Ground-state phase diagram of the Ising model on the triangular bilayer

The infinite triangular bilayer consists of the integer points (x, y, z) with z = 0 or 1, with metric R² = x² + xy + y² + z². Each site has a spin σ = ±1, and H = Σ J σᵢσⱼ − Σ h σᵢ, counting each pair once, with couplings labelled by symmetry class.

class | R² | example | pairs per site
1 | 1 | (0,0,0) to (1,0,0), Δz = 0 | 3
1′ | 1 | (0,0,0) to (0,0,1), Δz = ±1 | 1/2
3 | 3 | (0,0,0) to (1,1,0) | 3

Bound the ground-state energy per site, E₀, for all real J₁, J₁′, J₃ and h.

With spatial averages M = ⟨σ⟩ and C = ⟨σᵢσⱼ⟩, the energy per site is E = −hM + 3J₁C₁ + (1/2)J₁′C₁′ + 3J₃C₃. An inequality that holds in every state of a small cluster can be averaged over all the cluster's symmetry images. That makes it a linear constraint on these moments in any configuration, periodic or not. Below, a, b, c, … are the values on a cluster's sites, in order, and brackets give the classes of their pairs. A star marks the image under reversal of all spins.

On the pair a (0,0,0), b (1,1,0) [in class 3], L₁ = ⟨(1−a)(1−b)⟩ = 1 − 2M + C₃ ≥ 0.
On (0,0,0), (0,0,1) [in class 1′], L₂ = ⟨(1−a)(1−b)⟩ = 1 − 2M + C₁′ ≥ 0.
On (0,0,0), (1,0,0) [in class 1], L₃ = ⟨(1−a)(1−b)⟩ = 1 − 2M + C₁ ≥ 0.
On the triangle a (0,0,0), b (1,0,0), c (1,1,0) [ab, bc in class 1; ac in 3], ⟨(a−b+c)²⟩ = 3 − 4C₁ + 2C₃ ≥ 1, as the sum is odd, so L₄ = 1 − 2C₁ + C₃ ≥ 0.
On (2,0,0), (0,1,0), (1,2,0) [all pairs in class 3], (a+b+c)² ≥ 1 gives L₅ = 1 + 3C₃ ≥ 0.
On (0,0,0), (1,0,0), (0,1,0) [all pairs in class 1], (a+b+c)² ≥ 1 gives L₆ = 1 + 3C₁ ≥ 0.
On the centred triangle a (1,−1,0), b (−1,0,0), c (0,0,0), d (0,1,0) [ac, bc, cd in 1; ab, ad, bd in 3], ⟨(a+b−c+d−1)²⟩ = 5 − 4M − 6C₁ + 6C₃ ≥ 1, so L₇ = 2 − 2M − 3C₁ + 3C₃ ≥ 0.
On the sites of L₇, ⟨(a+b+c+d−1)²⟩ = 5 − 8M + 6C₁ + 6C₃ ≥ 1, so L₈ = 2 − 4M + 3C₁ + 3C₃ ≥ 0.
On the rhombus a (0,0,0), b (1,0,0), c (0,1,0), d (1,1,0) [ab, ac, bc, bd, cd in 1; ad in 3], ⟨(a+b+c+d−1)²⟩ = 5 − 8M + 10C₁ + 2C₃ ≥ 1, so L₉ = 2 − 4M + 5C₁ + C₃ ≥ 0.

These and their starred images, with the obvious 1 − C₁′ ≥ 0 and 1 − C₃ ≥ 0, enclose a polytope with 20 vertices, listed here up to reversal. As E is linear, its least value at a vertex bounds E₀ from below.

vertex | k with Lₖ = 0 | M | C₁ | C₁′ | C₃ | E
I | 1, 2, 3, 4, 7 | 1 | 1 | 1 | 1 | (6J₁ + J₁′ + 6J₃ − 2h)/2
II | 2, 2*, 4 | 0 | 1 | −1 | 1 | (6J₁ − J₁′ + 6J₃)/2
III | 5, 6, 8, 8*, 9, 9* | 0 | −1/3 | 1 | −1/3 | (J₁′ − 2J₁ − 2J₃)/2
IV | 2, 2*, 5, 6, 8, 8*, 9, 9* | 0 | −1/3 | −1 | −1/3 | (−2J₁ − J₁′ − 2J₃)/2
V | 1, 5, 7, 8 | 1/3 | 1/9 | 1 | −1/3 | (2J₁ + 3J₁′ − 6J₃ − 2h)/6
VI | 1, 2, 5, 7, 8 | 1/3 | 1/9 | −1/3 | −1/3 | (2J₁ − J₁′ − 6J₃ − 2h)/6
VII | 3, 6, 9 | 1/3 | −1/3 | 1 | 1 | (3J₁′ + 18J₃ − 6J₁ − 2h)/6
VIII | 2, 3, 6, 9 | 1/3 | −1/3 | −1/3 | 1 | (18J₃ − 6J₁ − J₁′ − 2h)/6
IX | 2, 2*, 6 | 0 | −1/3 | −1 | 1 | (6J₃ − 2J₁ − J₁′)/2
X | 1, 3, 8, 9 | 1/2 | 0 | 1 | 0 | (J₁′ − h)/2
XI | 1, 2, 3, 8, 9 | 1/2 | 0 | 0 | 0 | −h/2
XII | 4, 5, 7, 7* | 0 | 1/3 | 1 | −1/3 | (2J₁ + J₁′ − 2J₃)/2
XIII | 2, 2*, 4, 5, 7, 7* | 0 | 1/3 | −1 | −1/3 | (2J₁ − J₁′ − 2J₃)/2

Periodic structures realize these:
I: σ = +1 everywhere.
II: σ = −1 only where z ≡ 0 mod 2 (2-site cell).
III: σ = −1 only where y ≡ 0 mod 2 (4-site cell).
IV: σ = −1 only where y + z ≡ 0 mod 2 (4-site cell).
V: σ = −1 only where y ≡ 0 mod 3 (6-site cell).
VI: σ = −1 only where y − z ≡ 0 mod 3 (6-site cell).
VII: σ = −1 only where x − y ≡ 0 mod 3 (6-site cell).
VIII: σ = −1 only where x − y − z ≡ 0 mod 3 (6-site cell).
IX: σ = −1 only at (0,0,0), (1,0,1), (0,1,1), with periods (1,1,0), (−1,2,0) (6-site cell).
X: σ = −1 only at (0,0,0), (0,0,1), with periods (2,0,0), (0,2,0) (8-site cell).
XI: σ = −1 only at (0,0,0), (1,0,1), with periods (2,0,0), (0,2,0) (8-site cell).
XII: σ = −1 only where y ≡ 0, 1 mod 4 (8-site cell).
XIII: σ = −1 only where y + 2z ≡ 0, 1 mod 4 (8-site cell).

As all 20 are realized, the bound is always exact. A realized vertex is a ground state wherever no adjacent vertex (in brackets) is lower, for example:
XI: 6J₁ + J₁′ + 6J₃ ≥ h (I), h ≥ 2J₁ + J₁′ + 2J₃ (IV), 2J₁ + h ≥ J₁′ + 6J₃ (VI), 18J₃ + h ≥ 6J₁ + J₁′ (VIII), J₁′ ≥ 0 (X).
XII: 2J₁ + 4J₃ ≥ h (I), 2J₁ + 4J₃ + h ≥ 0 (I*), 2J₁ + h ≤ 0 (V), h ≥ 2J₁ (V*), J₁′ ≤ 0 (XIII).
XIII: 2J₁ + J₁′ + 4J₃ ≥ h (I), 2J₁ + J₁′ + 4J₃ + h ≥ 0 (I*), J₁ + 2J₃ ≥ 0 (II), J₁ ≤ 0 (IV), J₁′ ≥ 2J₁ + h (VI), J₁′ + h ≥ 2J₁ (VI*), J₁′ ≥ 0 (XII).

The last table starts from the box in which each moment has its own range, and admits the Lₖ by cluster size. It counts the region's vertices and those that a structure realizes. The searches whose results were kept took 0.01 s, with candidate clusters and inequalities already listed.

inequalities | vertices | realized | relative volume
none | 16 | 2 | 8.24
up to 2 sites | 9 | 3 | 2.06
up to 3 sites | 18 | 10 | 1.07
up to 4 sites | 20 | 20 | 1.00